Is there a gap in a qubit chain with the moves 1010 ↔ 1100 and 1101 ↔ 1110?

Each site of an infinite chain has the states |0⟩, |1⟩, and H = Σhᵢ, where hᵢ acts on 4 consecutive sites as 3P₁ + P₂ + 2P₃, with orthogonal projectors on
P₁: 2|1010⟩ − |1100⟩
P₂: 2|1101⟩ + |1110⟩
P₃: the span of |0001⟩, |0111⟩, |1001⟩
Bound Δ, the infimum of the positive spectrum over all finite defects and domain walls between zero-energy states.

All bounds are rounded outwards (lower ones down, upper ones up). The percentage width comes from the printed bounds, as does the percentage after “at least”, which is rounded down.

The moves conserve the count N(1). Up to period 3, the repeating patterns on which no term acts are 0 and 1.

Upper bounds. H maps a finite defect in such patterns only to other shapes and positions of it, and any positive level among these is at least Δ (z is the Bloch phase per step, tried at ±1). A search of hundreds of defects for low levels gave these examples:
- …000 111… cannot move. On it H = 4.
- …111 0 111… only hops, in steps of 1. On it 5H = 15 + 2z + 2z⁻¹. At z = −1 this is 11/5.
- …000 1 000… cannot move. On it H = 2.
- …111 000… reaches more than 1000 shapes. Keeping 3, 10, 40, 200, 1000 of them, always adding the narrowest neighbour (widths up to 3, 6, 8, 11, 14), and minimizing ⟨H²⟩/⟨H⟩, which ignores zero modes, gives Δ ≤ 0.579, 0.555157, 0.555156, 0.555156, 0.555156.

On 5 sites, h₁+h₂ splits the strings on which it acts into connected classes:
00001 (and 9 more with this spectrum): 2
01010 01100 (and 1 more with this spectrum): [[12,−6], [−6,3]]/5, eigenvalues 0, 3
01101 01110: [[4,2], [2,11]]/5, characteristic polynomial 5x² − 15x + 8, eigenvalues (15 − √65)/10, (15 + √65)/10
10101 11001: [[12,−6], [−6,13]]/5, characteristic polynomial 5x² − 25x + 24, eigenvalues (25 − √145)/10, (25 + √145)/10
11010 11100: [[16,−4], [−4,4]]/5, characteristic polynomial 25x² − 100x + 48, eigenvalues (10 − 2√13)/5, (10 + 2√13)/5
11011 11101 11110: [[4,2,0], [2,5,2], [0,2,1]]/5, eigenvalues 0, 3/5, 7/5

On 7 sites, h₁+h₂+h₃+h₄ has these lowest classes:
0101010 0101100 0110010 (and 1 more with this spectrum): [[24,−6,−6], [−6,3,0], [−6,0,13]]/5, characteristic polynomial 25x³ − 200x² + 351x − 72, eigenvalues 0.236, 2.19, 5.57
1101000 1110000: [[16,−4], [−4,4]]/5, characteristic polynomial 25x² − 100x + 48, eigenvalues (10 − 2√13)/5, (10 + 2√13)/5
1101010 1101100 1110010 1110100 1111000: [[28,−6,−4,0,0], [−6,7,0,2,0], [−4,0,14,0,0], [0,2,0,17,−4], [0,0,0,−4,4]]/5, characteristic polynomial 625x⁵ − 8750x⁴ + 42775x³ − 89030x² + 75480x − 20928, eigenvalues 0.550, 1.03, 2.64, 3.68, …
1101101 1101110 1110101 1110110 1111001 1111010 1111100: [[8,2,2,0,0,0,0], [2,15,0,2,0,0,0], [2,0,17,0,−4,0,0], [0,2,0,5,0,2,0], [0,0,−4,0,14,0,0], [0,0,0,2,0,17,−4], [0,0,0,0,0,−4,4]]/5, eigenvalues 0.539, 0.896, 1.41, 2.30, …
1101111 1110111 1111011 1111101 1111110: [[14,2,0,0,0], [2,15,2,0,0], [0,2,5,2,0], [0,0,2,5,2], [0,0,0,2,1]]/5, characteristic polynomial 625x⁵ − 5000x⁴ + 13700x³ − 14850x² + 5251x − 30, eigenvalues 0.00581, 0.682, 1.43, 2.53, …

Lower bounds. Let εₘ be the least nonzero level of m consecutive terms with open ends. Terms more than 3 apart commute, so their products are ≥ 0, and ‖h‖ ≤ 3. Squaring the block and adding its translates, as Knabe did, then gives Δ ≥ (mεₘ − 3² × 3)/(m − 3), which no length below makes positive. More flexibly, a semidefinite program makes Σᵢⱼhᵢhⱼ/(m − |i − j|) − γΣhᵢ/m + Y⊗1 − 1⊗Y ≥ 0 on the block, where Y acts on the excited states of m − 1 terms, within each class of strings that they connect. Over all translates Y cancels and only distant products are missing, so H² ≥ γH and Δ ≥ γ.
m | largest matrix | εₘ ≥ | in the class of | unknowns in Y | γ | seconds
4 | 7 | 0.00580 | 1101111 | 77 | 0.5484 | 0.3
5 | 12 | 0.00580 | 11011111 | 204 | 0.555149 | 0.6
6 | 18 | 0.00580 | 110111111 | – | not run | 0.1
7 | 30 | 0.00580 | 1101111111 | – | not run | 0.2
8 | 55 | 0.00580 | 11011111111 | – | not run | 0.3
9 | 88 | 0.00580 | 110111111111 | – | not run | 0.7

What mattered at m = 5. Each version of that inequality is limited by a worst block state (uncertified), whose products at distance 0, 1, … add up to about the best γ, in units of its energy. With Y = 0 it has 16, 19, 34, 17, 14% of its energy on successive terms (averaged over degenerate states), whereas Y forces equal shares.
version | % of its energy in the leading parts of h | products by distance | γ
Y = 0 | P₁: 92, P₃: 8 | 2.915, −0.558, −3.652, ≈0, ≈0 | none
no products beyond distance 3 | P₂: 84, P₁: 16, the rest: <1 | 1.312, −0.728, −0.021, −0.013 | 0.5510
full | P₂: 84, P₁: 16, the rest: <1 | 1.316, −0.732, −0.020, −0.012, 0.003 | 0.555149

So 0.555149 ≤ Δ ≤ 0.555156, a width of 0.0013% of the upper bound. The level ε₉ ≤ 0.00581, with ≈0, ≈0, ≈0, ≈0, ≈0, 1, 61, 14, 24% of its energy on successive terms, lies at least 98% below Δ: the ends put it inside the bulk gap.